Choosing among the T1 and T2′ conditions

Example 1: the cation C₃H₄Cl⁺ (SMILES C=C([CH2+])Cl), in the valence orbitals of 6-31G

The cation C₃H₄Cl⁺ (SMILES C=C([CH2+])Cl, with its heavy atoms numbered from the left). Its nuclei are fixed at these points, in Å:
C1 0 −1.199 1.133
C2 0 0 0.433
C3 0 1.199 1.133
Cl 0 0 −1.286
H5 0 −2.151 0.614
H6 0 −1.219 2.217
H7 0 2.151 0.614
H8 0 1.219 2.217
We keep 22 electrons in 20 localized RHF/6-31G valence orbitals, freeze 16 core electrons and leave out everything beyond the span of the intrinsic atomic orbitals (built on a minimal ANO-RCC basis). Filled in Hartree–Fock: 1 = σ(C1–C2), 2 = πx(C1–C2–C3), 3 = σ(C1–H5), 4 = σ(C1–H6), 5 = σ(C2–C3), 6 = σ(C2–Cl), 7 = σ(C3–H7), 8 = σ(C3–H8), 9 = s(Cl), 10 = py(Cl), 11 = px(Cl). Empty: 12 = πx*(C1–C2), 13 = σ*(C1–C2), 14 = σ*(C1–H5), 15 = σ*(C1–H6), 16 = πx*(C2–C3), 17 = σ*(C2–C3), 18 = σ*(C2–Cl), 19 = σ*(C3–H7), 20 = σ*(C3–H8).

H is the Hamiltonian in these orbitals, defined by its integrals rounded to doubles, and E₀ is its lowest singlet energy, in this finite basis and not the continuum. Energies are in millihartree, measured from the Hartree–Fock energy, rounded to −575.00348 hartree. Hartree–Fock means the solution that our iterations reach, which need not be the lowest. Bounds are proved, rounding errors included, and other numbers are only computed. The bounds are rounded outwards, and the windows between them come from the printed numbers. A solve can stop short of its optimum, usually by under 0.1 millihartree, so two solves of the same program can differ slightly.

A lower bound L comes from a semidefinite program that writes H − L as a sum of squares, plus terms that vanish at this electron number and spin. The P, Q and G conditions supply the squares O†O in which O is a sum of terms a_p a_q (P), of terms a†_p a†_q (Q), or of terms a†_p a_q and a constant (G). The T2′ condition supplies (C + u)†(C + u) + (C + v)(C + v)†, whose three-body parts cancel. Here C is a sum of cubic terms a†_p a_q a_r, and u and v are sums of single annihilators. The T1 condition supplies C†C + CC† with C a sum of terms a_p a_q a_r. For a singlet, T1 and T2′ each split by the spin of C, into a doublet and a quartet part. The quartet part of T2′ has no u or v, so it is plain T2. The dual program minimizes the energy over one- and two-electron density matrices that give the vanishing terms a zero mean and no allowed square a negative one. No real state need have these relaxed density matrices. A square's mean is a quadratic form in its coefficients, so each condition says that this form's matrix has no negative eigenvalue. To write it, we normal-order the terms with respect to Hartree–Fock, and count distinct products of spin-orbital operators as orthonormal.

An upper bound comes from a trial state, for which we try two or more choices of orbitals and starting point, suggested by a rough solve with the whole T2′ doublet, and keep the most promising. Apart from the bound, we compute the state's second-order perturbation correction, from a random sample of its terms if there are too many to sum.

A selected-CI trial state of about 500,000 determinants in localized orbitals gives E₀ ≤ −214.9, and second-order perturbation theory would lower its energy by 0.58. P, Q and G give E₀ ≥ −305.5, so the window between the bounds is 90.6 wide.

P, Q, G and the whole T2′ doublet give E₀ ≥ −218.3, a window of 3.4. All of T1 and the T2 quartet add less than 0.1 to that.

In full, the cubic conditions have 2660 rows (T1 doublet), 1140 rows (T1 quartet), 8000 rows (T2′ doublet) and 3800 rows (T2 quartet), one for each independent cubic term. We now start again without them, and add only some at a time, chosen by where their three orbital indices lie. Each round tries several additions, and keeps the one that gains most per new row. We stop after nine rounds, or sooner if we have fewer than four additions to try, or if what is left to gain is under 3% of the rise from our first bound to the whole T2′ doublet's. The sets of orbitals are these.
set | what it holds | orbitals
occupied | the filled orbitals | 1–11
empty | the empty orbitals | 12–20
C3 | the orbitals that involve C3 | 2, 5, 7, 8, 16, 17, 19, 20
correlated | the orbitals whose occupation changes most in the trial state | 2, 6, 12, 16, 18

Before trying a change, we find the lowest and the fifth-lowest eigenvalue of the enlarged matrix at the present relaxed density matrices, in thousandths. A negative eigenvalue is a violation, and any above −0.05 is shown as 0.

For each cubic condition we consider all its rows, those with a repeated index, and those with at least one, two or three indices in each set. A round's candidates are the ones that would add at least 20 rows and at least 25% to our cubic rows, with only one of each size for each condition. If there are more than nine, we make a quick estimate of the lowest eigenvalue with each, and try the six with the lowest ratio of that to √(new rows), and three others at random.

Round 1. We try 9 of the 54 candidates.
addition | new rows | lowest eigenvalue | fifth
(a) T1 doublet, all three indices in the C3 set | 168 | −9.5 | −8.1
(b) T1 doublet, all three indices in the correlated set | 40 | −9.6 | 0
(c) T1 doublet, at least two indices in the correlated set | 415 | −13.7 | −7.6
(d) T1 doublet, at least one index in the correlated set | 1540 | −20.8 | −12.0
(e) T1 doublet, a repeated index | 380 | −12.1 | −3.7
(f) T1 quartet, at least two indices in the empty set | 480 | −7.2 | −4.9
(g) T1 quartet, at least two indices in the correlated set | 160 | −6.3 | −0.7
(h) T2′ doublet, all three indices in the C3 set | 512 | −21.6 | −14.1
(i) T2′ doublet, at least one index in the correlated set | 4625 | −46.9 | −28.2
Gains (here and below, from the unrounded bounds), largest first: (i) 49.9, (d) 22.4, (h) 14.3, (a) 7.4, (f) 6.1, (c) 2.8, (e) 2.6, (g) 0.76, (b) 0.60.
We add (a), which gives E₀ ≥ −298.0, a window of 83.1.

Round 2, with 168 rows of T1 doublet. We try 9 of the 52 candidates.
addition | new rows | lowest eigenvalue | fifth
(a) T1 doublet, at least two indices in the correlated set | 389 | −14.9 | −8.9
(b) T1 doublet, a repeated index | 324 | −12.7 | −3.6
(c) T1 quartet, all three indices in the empty set | 84 | 0 | 0
(d) T2′ doublet, at least two indices in the empty set | 3402 | −34.0 | −21.5
(e) T2′ doublet, at least one index in the empty set | 6669 | −43.7 | −36.4
(f) T2′ doublet, all three indices in the correlated set | 125 | −6.1 | −2.0
(g) T2′ doublet, at least one index in the correlated set | 4625 | −46.2 | −28.5
(h) T2′ doublet, a repeated index | 1160 | −15.3 | −11.8
(i) T2 quartet, at least two indices in the C3 set | 1328 | −7.8 | −5.6
Gains, largest first: (e) 76.8, (d) 46.0, (g) 45.0, (h) 17.6, (i) 7.5, (a) 5.1, (b) 2.9, (f) 0.41, (c) 0.00.
We add (h), which gives E₀ ≥ −280.4, a window of 65.5.

Round 3, with 168 rows of T1 doublet and 1160 rows of T2′ doublet. We try 9 of the 41 candidates.
addition | new rows | lowest eigenvalue | fifth
(a) T1 doublet, at least one index in the empty set | 2072 | −10.2 | −7.9
(b) T2′ doublet, at least two indices in the occupied set | 3960 | −27.9 | −21.1
(c) T2′ doublet, at least one index in the occupied set | 6336 | −33.8 | −26.6
(d) T2′ doublet, at least two indices in the empty set | 2880 | −29.1 | −17.7
(e) T2′ doublet, at least one index in the empty set | 5850 | −34.4 | −26.3
(f) T2′ doublet, all three indices in the C3 set | 336 | −9.1 | −5.7
(g) T2′ doublet, at least one index in the C3 set | 5520 | −30.7 | −23.2
(h) T2′ doublet, at least two indices in the correlated set | 960 | −16.5 | −13.4
(i) T2′ doublet, at least one index in the correlated set | 4110 | −34.0 | −23.1
Gains, largest first: (e) 61.7, (c) 61.6, (g) 49.6, (b) 48.1, (i) 44.5, (d) 43.2, (h) 30.4, (a) 17.3, (f) 13.2.
We add (f), which gives E₀ ≥ −267.2, a window of 52.3.

Round 4, with 168 rows of T1 doublet and 1496 rows of T2′ doublet. We try 9 of the 37 candidates.
addition | new rows | lowest eigenvalue | fifth
(a) T1 doublet, at least one index in the occupied set | 2272 | −8.6 | −6.5
(b) T1 quartet, at least two indices in the occupied set | 660 | −3.1 | −2.1
(c) T2′ doublet, at least two indices in the occupied set | 3792 | −21.5 | −14.2
(d) T2′ doublet, at least one index in the occupied set | 6024 | −25.6 | −21.4
(e) T2′ doublet, at least two indices in the empty set | 2712 | −22.0 | −13.4
(f) T2′ doublet, at least one index in the empty set | 5538 | −25.8 | −20.9
(g) T2′ doublet, at least two indices in the correlated set | 924 | −14.2 | −9.7
(h) T2′ doublet, at least one index in the correlated set | 3894 | −25.4 | −18.4
(i) T2 quartet, in full | 3800 | −10.6 | −7.2
Gains, largest first: (f) 48.6, (d) 48.5, (c) 37.6, (h) 37.1, (e) 33.1, (g) 25.3, (i) 12.6, (a) 10.2, (b) 1.0.
We add (g), which gives E₀ ≥ −241.9, a window of 27.0.

Round 5, with 168 rows of T1 doublet and 2420 rows of T2′ doublet. We try 9 of the 31 candidates.
addition | new rows | lowest eigenvalue | fifth
(a) T1 doublet, at least one index in the empty set | 2072 | −3.3 | −2.6
(b) T2′ doublet, at least two indices in the occupied set | 3378 | −9.6 | −6.0
(c) T2′ doublet, at least one index in the occupied set | 5214 | −10.6 | −8.7
(d) T2′ doublet, at least two indices in the empty set | 2202 | −9.1 | −5.1
(e) T2′ doublet, at least one index in the empty set | 4668 | −10.6 | −7.9
(f) T2′ doublet, at least one index in the correlated set | 2970 | −6.2 | −5.4
(g) T2′ doublet, in full | 5580 | −10.9 | −8.8
(h) T2 quartet, at least one index in the empty set | 3195 | −2.6 | −2.0
(i) T2 quartet, in full | 3800 | −2.8 | −2.2
Gains, largest first: (g) 23.6, (c) 23.5, (e) 23.3, (b) 18.3, (d) 14.4, (f) 11.8, (a) 2.7, (i) 2.4, (h) 2.0.
We add (d), which gives E₀ ≥ −227.5, a window of 12.6.

Round 6, with 168 rows of T1 doublet and 4622 rows of T2′ doublet. We try 9 of the 18 candidates.
addition | new rows | lowest eigenvalue | fifth
(a) T1 doublet, at least one index in the empty set | 2072 | −0.7 | −0.4
(b) T1 doublet, in full | 2492 | −0.8 | −0.5
(c) T2′ doublet, in full | 3378 | −3.5 | −2.5
(d) T2′ doublet, at least one index in the empty set | 2466 | −2.5 | −2.1
(e) T2′ doublet, at least one index in the C3 set | 2610 | −2.3 | −1.9
(f) T2′ doublet, at least one index in the correlated set | 1638 | −2.4 | −1.6
(g) T2 quartet, at least two indices in the occupied set | 2189 | −0.1 | 0
(h) T2 quartet, at least two indices in the C3 set | 1328 | 0 | 0
(i) T2 quartet, at least one index in the correlated set | 2225 | −0.4 | 0
Gains, largest first: (c) 9.2, (d) 9.0, (e) 5.2, (f) 4.0, (b) 0.46, (a) 0.10, (g) 0.02, (h) 0.02, (i) 0.02.
We add (d), which gives E₀ ≥ −218.6, a window of 3.7.

Example 2: the molecule C₃H₄O (SMILES C=C1CO1) with its H5–C1–C2–O dihedral at 45°, in the valence orbitals of 6-31G

The definitions and methods carry over from above, with every symbol now referring to this example.

The molecule C₃H₄O (SMILES C=C1CO1, with its heavy atoms numbered from the left), turned about its C1–C2 bond so that the dihedral H5–C1–C2–O is 45° (from 0°). Its nuclei are fixed at these points, in Å:
C1 0.011 −0.106 −1.579
C2 0.007 −0.039 −0.275
C3 0.133 −0.568 1.056
O −0.17 0.802 0.758
H5 0.508 0.638 −2.175
H6 −0.486 −0.912 −2.084
H7 1.114 −0.737 1.483
H8 −0.68 −1.131 1.497
We keep 22 electrons in 20 localized RHF/6-31G valence orbitals, freeze 8 core electrons and leave out everything beyond the span of the intrinsic atomic orbitals (built on a minimal ANO-RCC basis). Filled in Hartree–Fock: 1 = σ(C1–C2), 2 = π(C1–C2), 3 = σ(C1–H5), 4 = σ(C1–H6), 5 = σ(C2–C3), 6 = σ(C2–O), 7 = σ(C3–O), 8 = σ(C3–H7), 9 = σ(C3–H8), 10 = sp(O), 11 = p(O). Empty: 12 = σ*(C1–C2), 13 = π*(C1–C2), 14 = σ*(C1–H5), 15 = σ*(C1–H6), 16 = σ*(C2–C3), 17 = σ*(C2–O), 18 = σ*(C3–O), 19 = σ*(C3–H7), 20 = σ*(C3–H8).

Energies are in millihartree, measured from the Hartree–Fock energy, rounded to −190.55925 hartree.

A selected-CI trial state of about 1.9 million determinants in localized orbitals gives E₀ ≤ −254.5, and second-order perturbation theory would lower its energy by 0.39. P, Q and G give E₀ ≥ −342.7, so the window between the bounds is 88.2 wide.

P, Q, G and the whole T2′ doublet give E₀ ≥ −257.7, a window of 3.2. All of T1 and the T2 quartet add less than 0.1 to that.

In full, the cubic conditions have 2660 rows (T1 doublet), 1140 rows (T1 quartet), 8000 rows (T2′ doublet) and 3800 rows (T2 quartet), one for each independent cubic term. The sets of orbitals are these.
set | what it holds | orbitals
occupied | the filled orbitals | 1–11
empty | the empty orbitals | 12–20
π | the π bonds and antibonds | 2, 13
correlated | the orbitals whose occupation changes most in the trial state | 2, 5, 7, 13, 16–18

Round 1. We try 9 of the 50 candidates.
addition | new rows | lowest eigenvalue | fifth
(a) T1 doublet, at least one index in the empty set | 2220 | −12.5 | −10.7
(b) T1 quartet, all three indices in the empty set | 84 | 0 | 0
(c) T2′ doublet, at least two indices in the occupied set | 4598 | −33.5 | −21.8
(d) T2′ doublet, all three indices in the empty set | 729 | −4.0 | −2.9
(e) T2′ doublet, at least two indices in the empty set | 3402 | −31.1 | −20.9
(f) T2′ doublet, at least one index in the empty set | 6669 | −41.8 | −29.9
(g) T2′ doublet, at least one index in the π set | 2168 | −24.4 | −12.8
(h) T2′ doublet, at least one index in the correlated set | 5803 | −38.3 | −28.8
(i) T2′ doublet, in full | 8000 | −42.6 | −33.4
Gains (here and below, from the unrounded bounds), largest first: (i) 85.0, (f) 82.9, (h) 61.3, (c) 60.7, (e) 57.9, (a) 32.4, (g) 16.5, (d) 0.28, (b) 0.00.
We add (e), which gives E₀ ≥ −284.8, a window of 30.3.

Round 2, with 3402 rows of T2′ doublet. We try 9 of the 24 candidates.
addition | new rows | lowest eigenvalue | fifth
(a) T1 quartet, at least one index in the empty set | 975 | −3.0 | −2.0
(b) T1 quartet, at least one index in the correlated set | 854 | −3.1 | −1.6
(c) T2′ doublet, all three indices in the occupied set | 1331 | −5.6 | −3.7
(d) T2′ doublet, in full | 4598 | −12.7 | −8.7
(e) T2′ doublet, at least one index in the empty set | 3267 | −9.8 | −6.2
(f) T2′ doublet, at least one index in the π set | 1198 | −8.4 | −4.9
(g) T2′ doublet, at least two indices in the correlated set | 1062 | −6.6 | −4.7
(h) T2′ doublet, at least one index in the correlated set | 3126 | −11.6 | −7.8
(i) T2 quartet, at least one index in the occupied set | 3476 | −3.7 | −2.4
Gains, largest first: (d) 27.1, (e) 25.0, (h) 19.3, (g) 9.4, (f) 7.4, (c) 7.0, (i) 3.6, (a) 1.5, (b) 0.89.
We add (g), which gives E₀ ≥ −275.4, a window of 20.9.

Round 3, with 4464 rows of T2′ doublet. We try 9 of the 16 candidates.
addition | new rows | lowest eigenvalue | fifth
(a) T1 doublet, at least one index in the occupied set | 2420 | −2.0 | −1.5
(b) T1 doublet, in full | 2660 | −2.1 | −1.6
(c) T1 quartet, in full | 1140 | −1.5 | −1.0
(d) T2′ doublet, in full | 3536 | −6.5 | −4.5
(e) T2′ doublet, at least one index in the empty set | 2448 | −5.4 | −3.3
(f) T2′ doublet, at least one index in the correlated set | 2064 | −4.8 | −2.8
(g) T2 quartet, at least two indices in the occupied set | 2189 | −0.7 | −0.2
(h) T2 quartet, at least two indices in the empty set | 1611 | −0.3 | −0.2
(i) T2 quartet, at least one index in the empty set | 3195 | −0.9 | −0.7
Gains, largest first: (d) 17.7, (e) 16.3, (f) 9.9, (b) 2.1, (a) 1.3, (c) 0.79, (i) 0.73, (g) 0.02, (h) 0.02.
We add (e), which gives E₀ ≥ −259.1, a window of 4.6.

Example 3: isopropylamine, in the valence orbitals of 6-31G

The definitions and methods carry over from above, with every symbol now referring to this example.

Isopropylamine (C₃H₉N, SMILES CC(C)N, with its heavy atoms numbered from the left). Its nuclei are fixed at these points, in Å:
C1 0.086 0.457 −1.366
C2 −0.379 −0.033 0.002
C3 0.113 0.908 1.11
N 0.059 −1.41 0.176
H5 1.172 0.516 −1.396
H6 −0.321 1.442 −1.577
H7 −0.244 −0.236 −2.135
H8 −1.476 −0.052 0.018
H9 −0.264 1.915 0.951
H10 −0.228 0.563 2.085
H11 1.202 0.945 1.117
H12 −0.249 −1.77 1.073
H13 1.073 −1.454 0.158
We keep 26 electrons in 25 localized RHF/6-31G valence orbitals, freeze 8 core electrons and leave out everything beyond the span of the intrinsic atomic orbitals (built on a minimal ANO-RCC basis). Filled in Hartree–Fock: 1 = σ(C1–C2), 2 = σ(C1–H5), 3 = σ(C1–H6), 4 = σ(C1–H7), 5 = σ(C2–C3), 6 = σ(C2–N), 7 = σ(C2–H8), 8 = σ(C3–H9), 9 = σ(C3–H10), 10 = σ(C3–H11), 11 = sp(N), 12 = σ(N–H12), 13 = σ(N–H13). Empty: 14 = σ*(C1–C2), 15 = σ*(C1–H5), 16 = σ*(C1–H6), 17 = σ*(C1–H7), 18 = σ*(C2–C3), 19 = σ*(C2–N), 20 = σ*(C2–H8), 21 = σ*(C3–H9), 22 = σ*(C3–H10), 23 = σ*(C3–H11), 24 = σ*(N–H12), 25 = σ*(N–H13).

Energies are in millihartree, measured from the Hartree–Fock energy, rounded to −173.21156 hartree.

A selected-CI trial state of about 1 million determinants in localized orbitals gives E₀ ≤ −267.3, and second-order perturbation theory would lower its energy by 0.92. P, Q and G give E₀ ≥ −364.9, so the window between the bounds is 97.6 wide.

P, Q, G and the whole T2′ doublet give E₀ ≥ −270.3, a window of 3.0. All of T1 and the T2 quartet add less than 0.1 to that.

In full, the cubic conditions have 5200 rows (T1 doublet), 2300 rows (T1 quartet), 15625 rows (T2′ doublet) and 7500 rows (T2 quartet), one for each independent cubic term. The sets of orbitals are these.
set | what it holds | orbitals
occupied | the filled orbitals | 1–13
C3 | the orbitals that involve C3 | 5, 8–10, 18, 21–23
empty | the empty orbitals | 14–25

Round 1. We try 9 of the 43 candidates.
addition | new rows | lowest eigenvalue | fifth
(a) T1 doublet, all three indices in the C3 set | 168 | −9.7 | −9.3
(b) T1 quartet, at least two indices in the occupied set | 1222 | −4.2 | −3.6
(c) T2′ doublet, at least two indices in the occupied set | 8281 | −37.3 | −28.4
(d) T2′ doublet, all three indices in the C3 set | 512 | −21.7 | −15.5
(e) T2′ doublet, at least two indices in the empty set | 7344 | −38.6 | −28.0
(f) T2′ doublet, a repeated index | 1825 | −17.7 | −14.4
(g) T2′ doublet, in full | 15625 | −45.9 | −43.5
(h) T2 quartet, at least one index in the occupied set | 6708 | −11.2 | −10.8
(i) T2 quartet, all three indices in the C3 set | 224 | −8.8 | −8.0
Gains (here and below, from the unrounded bounds), largest first: (g) 94.7, (e) 80.6, (c) 78.2, (h) 48.4, (f) 23.7, (d) 15.8, (a) 10.4, (i) 9.5, (b) 9.3.
We add (a), which gives E₀ ≥ −354.6, a window of 87.3.

Round 2, with 168 rows of T1 doublet. We try 9 of the 42 candidates.
addition | new rows | lowest eigenvalue | fifth
(a) T1 quartet, all three indices in the C3 set | 56 | −0.6 | −0.1
(b) T2′ doublet, at least two indices in the occupied set | 8281 | −36.8 | −27.6
(c) T2′ doublet, at least one index in the occupied set | 13897 | −44.9 | −38.1
(d) T2′ doublet, all three indices in the C3 set | 512 | −4.5 | −2.7
(e) T2′ doublet, at least two indices in the empty set | 7344 | −38.0 | −27.1
(f) T2′ doublet, at least one index in the empty set | 13428 | −44.9 | −38.1
(g) T2′ doublet, a repeated index | 1825 | −18.0 | −14.8
(h) T2′ doublet, in full | 15625 | −45.6 | −40.2
(i) T2 quartet, at least one index in the occupied set | 6708 | −11.0 | −10.7
Gains, largest first: (h) 84.3, (c) 83.2, (f) 83.2, (e) 70.4, (b) 68.3, (i) 39.4, (g) 19.2, (d) 5.4, (a) 0.05.
We add (d), which gives E₀ ≥ −349.1, a window of 81.8.

Round 3, with 168 rows of T1 doublet and 512 rows of T2′ doublet. We try 9 of the 40 candidates.
addition | new rows | lowest eigenvalue | fifth
(a) T1 quartet, at least one index in the occupied set | 2080 | −5.7 | −4.8
(b) T1 quartet, at least one index in the C3 set | 1620 | −4.4 | −3.6
(c) T2′ doublet, at least two indices in the occupied set | 8025 | −37.0 | −27.5
(d) T2′ doublet, at least one index in the occupied set | 13449 | −45.2 | −38.0
(e) T2′ doublet, all three indices in the empty set | 1664 | −15.8 | −9.1
(f) T2′ doublet, at least two indices in the empty set | 7088 | −38.4 | −27.2
(g) T2′ doublet, at least one index in the empty set | 12980 | −44.8 | −37.7
(h) T2′ doublet, a repeated index | 1649 | −18.9 | −15.7
(i) T2 quartet, a repeated index | 600 | −1.9 | −1.4
Gains, largest first: (d) 78.0, (g) 77.9, (f) 67.2, (c) 65.6, (h) 22.6, (a) 11.4, (e) 4.1, (b) 3.9, (i) 0.98.
We add (h), which gives E₀ ≥ −326.5, a window of 59.2.

Round 4, with 168 rows of T1 doublet and 2161 rows of T2′ doublet. We try 9 of the 33 candidates.
addition | new rows | lowest eigenvalue | fifth
(a) T1 doublet, at least two indices in the C3 set | 1088 | −1.2 | −0.7
(b) T2′ doublet, at least two indices in the occupied set | 7164 | −23.2 | −14.9
(c) T2′ doublet, at least one index in the occupied set | 12168 | −25.0 | −20.4
(d) T2′ doublet, all three indices in the empty set | 1296 | −5.3 | −4.6
(e) T2′ doublet, at least two indices in the empty set | 6300 | −23.3 | −14.9
(f) T2′ doublet, at least one index in the empty set | 11772 | −25.1 | −20.4
(g) T2′ doublet, in full | 13464 | −25.5 | −21.7
(h) T2 quartet, at least one index in the C3 set | 5188 | −4.0 | −3.1
(i) T2 quartet, at least two indices in the empty set | 3522 | −6.0 | −4.6
Gains, largest first: (g) 56.3, (c) 56.0, (f) 56.0, (e) 50.1, (b) 48.0, (i) 9.9, (d) 3.6, (h) 3.5, (a) 0.28.
We add (e), which gives E₀ ≥ −276.4, a window of 9.1.

Round 5, with 168 rows of T1 doublet and 8461 rows of T2′ doublet. We try 9 of the 16 candidates.
addition | new rows | lowest eigenvalue | fifth
(a) T1 doublet, at least one index in the occupied set | 4480 | −0.5 | −0.3
(b) T1 doublet, at least one index in the empty set | 4324 | −0.5 | −0.3
(c) T1 doublet, in full | 5032 | −0.6 | −0.4
(d) T1 quartet, in full | 2300 | −0.4 | −0.2
(e) T2′ doublet, in full | 7164 | −3.5 | −3.0
(f) T2′ doublet, at least one index in the C3 set | 4932 | −2.4 | −1.6
(g) T2′ doublet, at least one index in the empty set | 5472 | −3.2 | −2.5
(h) T2 quartet, at least two indices in the empty set | 3522 | −0.1 | 0
(i) T2 quartet, in full | 7500 | −0.4 | −0.3
Gains, largest first: (e) 6.1, (g) 5.9, (f) 2.1, (d) 0.01, (i) 0.01, (a) 0.00, (b) 0.00, (c) 0.00, (h) 0.00.
We add (g), which gives E₀ ≥ −270.5, a window of 3.2.